A ring of 24 squares around 1/10 of a flux quantum

· · A B C · ·
· · D ○ E · ·
F G H ○ I · ·
J ○ ○ ○ K L ·
M N O P Q R S
T U V W X · ·

A flux f = 1/10 threads the hole ○, and the lettered unit squares are field-free, with Neumann walls. Bound the lowest eigenvalue λ₁ of the continuum magnetic Laplacian.

Bounds, including those on the difference between two levels, are rounded outwards (lower ones down, upper ones up). Gaps and that difference come from the printed bounds.

For an upper bound, let ψ have constant modulus, and let its phase change only across the strips from the hole to the outside: B, D, E, G, I and J of length 1; KL, NU, OV and PW of length 2; ADH and FGH of length 3. They cross at right angles in D, G and H, and add like resistors, to Σ1/length = 26/3, so λ₁ ≤ (π/5)²/(24×26/3) ≤ 0.00190.

From below, split ψ into its means on the squares and a remainder, which costs at least π². That gives 1/λ₁ ≤ 1/a + 1/π², where a is the lowest level of the squares' graph Laplacian, with the phase π/5 on MN and TU. Less 0.00116, that matrix has these Gaussian pivots:

square | neighbours | diagonal | pivot
A | B D | 1.99884 | 1.999
B | A C | 1.99884 | 1.499
C | B E | 1.99884 | 1.332
D | A H | 1.99884 | 1.248
E | C I | 1.99884 | 1.197
F | G J | 1.99884 | 1.999
G | F H | 1.99884 | 1.499
H | D G | 1.99884 | 0.496
I | E K | 1.99884 | 1.107
J | F M | 1.99884 | 1.096
K | I L Q | 2.99884 | 2.086
L | K R | 1.99884 | 1.519
M | J N T | 2.99884 | 2.081
N | M O U | 2.99884 | 2.518
O | N P V | 2.99884 | 2.602
P | O Q W | 2.99884 | 2.614
Q | K P R X | 3.99884 | 2.981
R | L Q S | 2.99884 | 1.758
S | R | 0.99884 | 0.430
T | M U | 1.99884 | 1.407
U | N T V | 2.99884 | 1.457
V | O U W | 2.99884 | 1.447
W | P V X | 2.99884 | 1.381
X | Q W | 1.99884 | 2.1×10⁻⁵

All 24 are positive, so a > 0.00116 and λ₁ ≥ 0.00115. On Crouzeix–Raviart triangles of diameter h:

h | edges | Liu's bound | linear Ritz | gap/Ritz | time
1 | 163 | 0.00127 | 0.00158 | 20% | 20 ms
1/2 | 614 | 0.00134 | 0.00147 | 8.8% | 40 ms
1/4 | 2380 | 0.001380 | 0.001427 | 3.3% | 70 ms
1/8 | 9368 | 0.001393 | 0.001413 | 1.4% | 0.4 s

Given Liu's bound on a higher level, Lehmann–Goerisch with quartic elements encloses two.

f | graph bound | given | λ₁ | λ₂ | strips' bound
1/16 | 0.000453 | λ₃ ≥ 0.178 | 0.0005490 to 0.0005491 | 0.1237 to 0.1238 | π²/13312 ≤ 0.000742
1/10 | 0.00115 | λ₃ ≥ 0.185 | 0.001402 to 0.001403 | 0.1172 to 0.1173 | π²/5200 ≤ 0.00190
1/8 | 0.00179 | λ₃ ≥ 0.191 | 0.002187 to 0.002188 | 0.1123 to 0.1124 | π²/3328 ≤ 0.00297
1/4 | 0.00705 | λ₃ ≥ 0.225 | 0.008572 to 0.008573 | 0.08691 to 0.08693 | π²/832 ≤ 0.0119
3/8 | 0.0147 | λ₃ ≥ 0.259 | 0.01816 to 0.01817 | 0.06489 to 0.06490 | 9π²/3328 ≤ 0.0267
7/16 | 0.0184 | λ₃ ≥ 0.272 | 0.02285 to 0.02286 | 0.05703 to 0.05704 | 49π²/13312 ≤ 0.0364
1/2 | 0.0200 | λ₃ ≥ 0.277 | 0.02502 to 0.02503 | 0.05380 to 0.05381 | π²/208 ≤ 0.0475

At f = 1/2 they avoid crossing by 0.0287 to 0.0288, and the lower quartic state has these probabilities, in percent and uncertified:

   ·    · <0.1  0.4  1.2    ·    ·
   ·    ·  0.1    ○  2.2    ·    ·
 2.2  1.2  0.5    ○  3.8    ·    ·
 3.5    ○    ○    ○  5.4  5.9    ·
 5.0  5.7  6.3  6.4  6.3  6.3  6.6
 5.6  6.0  6.3  6.5  6.6    ·    ·